Jaynes–Cummings–Hubbard model on the face-centred cubic lattice at filling 1/2

Each site of the infinite face-centred cubic lattice holds any number of photons a, and one two-level atom with lowering operator σ, so that n = a†a + σ†σ counts excitations. A site has 12 neighbours.
H = −Σ_⟨ij⟩ K_ij + Σ u_i, with K_ij = a_i†a_j + h.c. and u = −40σ†σ − 40(a†σ + σ†a).
Bound e, the lowest energy per site at mean density ⟨n⟩ = 1/2.

Bounds and percentage ranges are rounded outwards (lower ends down, upper ends up), and the tail's coefficients down. Gaps and other percentages come from the printed numbers.

Anderson's bound writes H as a sum of overlapping cluster Hamiltonians h, each at least its lowest level. A chemical potential handles the density: replacing u by v = u + 64n shifts e by 32. Each h conserves N = Σ n, so small N can be diagonalized (levels at or near the minimum are rounded down, to certified floors). For the tail of large N, h is bounded by a sum of one-site floors, since ±K_ij ≤ n_i + n_j, and a tangent to the lower polariton, −20 − √(400 + 1600n), gives u ≥ −4761/98 − (800/49)n.
A bond has h = −K₁₂ + (1/12)(v₁ + v₂). On |σ, σ⟩, |a, σ⟩, |a, a⟩, |aσ, 0⟩, |a², 0⟩ (symmetrized) it is [4, −(10/3)√2, 0, 0, 0; −(10/3)√2, 22/3, −(10/3)√2, −1, 0; 0, −(10/3)√2, 32/3, 0, −2; 0, −1, 0, 22/3, −(10/3)√2; 0, 0, −2, −(10/3)√2, 32/3]. For N = 0…2 the lowest levels are 0, −0.365, −0.29. For whole n the floor is (437/147)n − 4.0485 ≥ 2.9n − 4.0485 on each end, so h ≥ 2.9N − 8.097, which is at least 0.603 from N = 3 on. So e ≥ −32 + 6 × (−0.365) ≥ −34.190.

Trial states bound e from above. The best Gutzwiller product of one-site states that was found has probabilities P(0), P(1), … ≈ 0.504, 0.493, 0.003, <0.001, … with |⟨a⟩| = 0.33 and |⟨σ⟩| = 0.43. From its unrounded amplitudes, on-site energy −32.117 and hopping −1.276 give e ≤ −33.393. Products of clusters of 2 sites, holding 1/12 of the bonds, give −33.395. Those of 3 sites, holding 1/6 of the bonds, give −33.397. Those of 4 sites, holding 1/4 of the bonds, give −33.399.

In the table, a cluster's bonds first have equal weights within a class, each with its share of its ends. Then each u, n and bond gets its own weight. The chemical potential is optimized for every entry. Sectors up to the listed N are certified one by one, on symmetric states, which hold the lowest level by Perron–Frobenius. A star is all the bonds at one site. A 4-clique is four mutually bonded sites, and also counts as two triangles on one bond. An asterisk means that the tail's floor is reached, so a higher N could do better. Gaps from the reweighted bounds to −33.399 are relative to T = 1.28, the size of the hopping energy in the cluster product.
clusters | sites | N ≤ | states in the largest sector | e ≥ (equal) | e ≥ (reweighted) | gap | seconds
bonds | 2 | 18 | 37 | −34.190 | −34.190 | 62% | 0.06
pairs of adjacent bonds | 3 | 5 | 56 | −33.774 | −33.773 | 29% | 0.2
triangles | 3 | 5 | 22 | −33.729 | −33.729 | 26% | 0.03
4-cliques | 4 | 6 | 48 | −33.721 | −33.721 | 25% | 0.1
two triangles on one bond | 4, 4, 4 | 6 | 192 | −33.726 | −33.723* | 25% | 0.7
stars | 13 | 22 | 249422 | −39.514* | −33.515* | 9.1% | 140

For the stars, leaving the weights of n or of u unoptimized gives −38.154 or −36.201. With all weights free, also making equivalent sites agree on every P(n) up to n = 4 gives −33.514. Thus −33.514 ≤ e ≤ −33.399, and the Gutzwiller bound is too high by 0.46% to 9.5% of T.

With the hopping scaled by s, using reweighted 4-cliques:
s | e ≥ | Gutzwiller e ≤
1/4 | −32.653 | −32.578
1/2 | −32.976 | −32.821
3/4 | −33.332 | −33.091
5/4 | −34.146 | −33.730
3/2 | −34.606 | −34.108
2 | −35.637 | −35.000
As e is concave in s, the true hopping energy at s = 1 is at least (−35.637 + 33.399)/1 = −2.238 and at most (−33.399 + 32.653)/0.75 < −0.994.